Quantum Max Cut on a tree with 10 vertices

On 10 qubits, hᵢⱼ = (1 − SWAPᵢⱼ)/2 projects on a singlet. Bound the top eigenvalue λ of Σ hᵢⱼ over the 9 edges 1–2, 2–3, 3–4, 3–9, 4–5, 6–7, 7–8, 8–9, 8–10.

Bounds are rounded outwards (lower ones down, upper ones up). Percentages come from the printed bounds, and the share of λ that the matching achieves is rounded down.

Any state's score bounds λ from below. A maximum cut, {1,3,5,6,8} | {2,4,7,9,10}, takes every edge, and scores 9/2 as a product state. Singlets on the matching 1–2, 3–9, 4–5, 6–7, 8–10 leave 1/4 on the other edges, and score 5 + 4/4 = 6.

From above, a star of d edges has Σh ≤ (d+1)/2, so the positive parts of 2⟨h⟩ − 1 form a fractional matching. Its dual, yᵢ + yⱼ ≥ 1 with y = 1 on {1,3,4,6,8} (0 elsewhere), gives λ ≤ (9 + 5)/2 = 7.

Squares of Hermitian operators are nonnegative, and expand by h² = h and {hᵢⱼ, hᵢₖ} = (hᵢⱼ + hᵢₖ − hⱼₖ)/2. Images are under (1 5)(2 4).
  (7 − 6h₁,₂ − 3h₂,₃)² = 49 − 39h₁,₂ − 24h₂,₃ − 9h₁,₃, weight 21, 2 images
  (3 − (h₂,₃ + h₃,₄) − 2h₃,₉)² = 9 − 3.5(h₂,₃ + h₃,₄) − 6h₃,₉ − 0.5h₂,₄ − (h₂,₉ + h₄,₉), weight 90
  (7 − 6h₆,₇ − 2h₇,₈)² = 49 − 42h₆,₇ − 18h₇,₈ − 6h₆,₈, weight 19
  (9 − 3h₇,₈ − 4h₈,₉ − 6h₈,₁₀)² = 81 − 30h₇,₈ − 38h₈,₉ − 51h₈,₁₀ − 6h₇,₉ − 9h₇,₁₀ − 12h₉,₁₀, weight 16
  (4 − 3h₃,₉ − 2h₈,₉)² = 16 − 12h₃,₉ − 9h₈,₉ − 3h₃,₈, weight 23
The weighted sum is ≥ 0, with constant 2×21×49 + 90×9 + 19×49 + 16×81 + 23×16 = 5463. Dropping non-edges, each coefficient of −h should reach 819:
  1–2, 4–5: 21×39 = 819
  2–3, 3–4: 21×24 + 90×3.5 = 819
  3–9: 90×6 + 23×12 = 816, short by 3
  6–7: 19×42 = 798, short by 21
  7–8: 19×18 + 16×30 = 822
  8–9: 16×38 + 23×9 = 815, short by 4
  8–10: 16×51 = 816, short by 3
Since h ≤ 1, λ ≤ (5463 + 31)/819 < 6.7082.

Diagonalization certifies 6.46839 ≤ λ ≤ 6.46840. Measured from the lower end, the stars are 8.2% off and these squares 3.7%. At level k of a hierarchy, a semidefinite program finds the best sum of squares of degree-k polynomials in Paulis or swaps:
  Pauli level 1 (31 moments): λ ≤ 9.0001, 39% off
  swap level 1 (385 moments, 0.1 s): λ ≤ 6.4860, 0.27% off
  Pauli level 2 (385 moments, 0.2 s): λ ≤ 6.46935, 0.015% off
  swap level 1 plus products of two edges (628 moments, 0.4 s): λ ≤ 6.46840, <0.001% off

Uncertified ⟨h⟩ at swap level 1 (in brackets, the top eigenstate), for one edge of each symmetry class: 0.92 (0.93) on 1–2, 0.51 (0.50) on 2–3, 0.81 (0.81) on 3–9, 0.94 (0.94) on 6–7, 0.49 (0.48) on 7–8, 0.55 (0.52) on 8–9, 0.84 (0.86) on 8–10. The relaxation puts 4.005 on the 10 pairs within {6…10}, where a total spin ≥ 1/2 allows (5 − 1)(5 + 3)/8 = 4. That constraint alone gives 6.4854, closing 3% of the gap.

Total spin 5 scores 0. For each lower total spin S, the top eigenvalue, and its bound from swap level 1 with ⟨hS²⟩ = S(S+1)⟨h⟩ imposed:
  S = 4, irrep [9,1], dimension 10 − 1 = 9: 2.288; bound 2.289
  S = 3, irrep [8,2], dimension 45 − 10 = 35: 4.226; bound 4.296
  S = 2, irrep [7,3], dimension 120 − 45 = 75: 5.251; bound 5.476
  S = 1, irrep [6,4], dimension 210 − 120 = 90: 6.061; bound 6.237
  S = 0, irrep [5,5], dimension 252 − 210 = 42: 6.468; bound 6.483
Only S = 0 has a bound reaching λ.

By the printed squares alone, the matching achieves 6/6.7082 ≥ 89.4% of λ.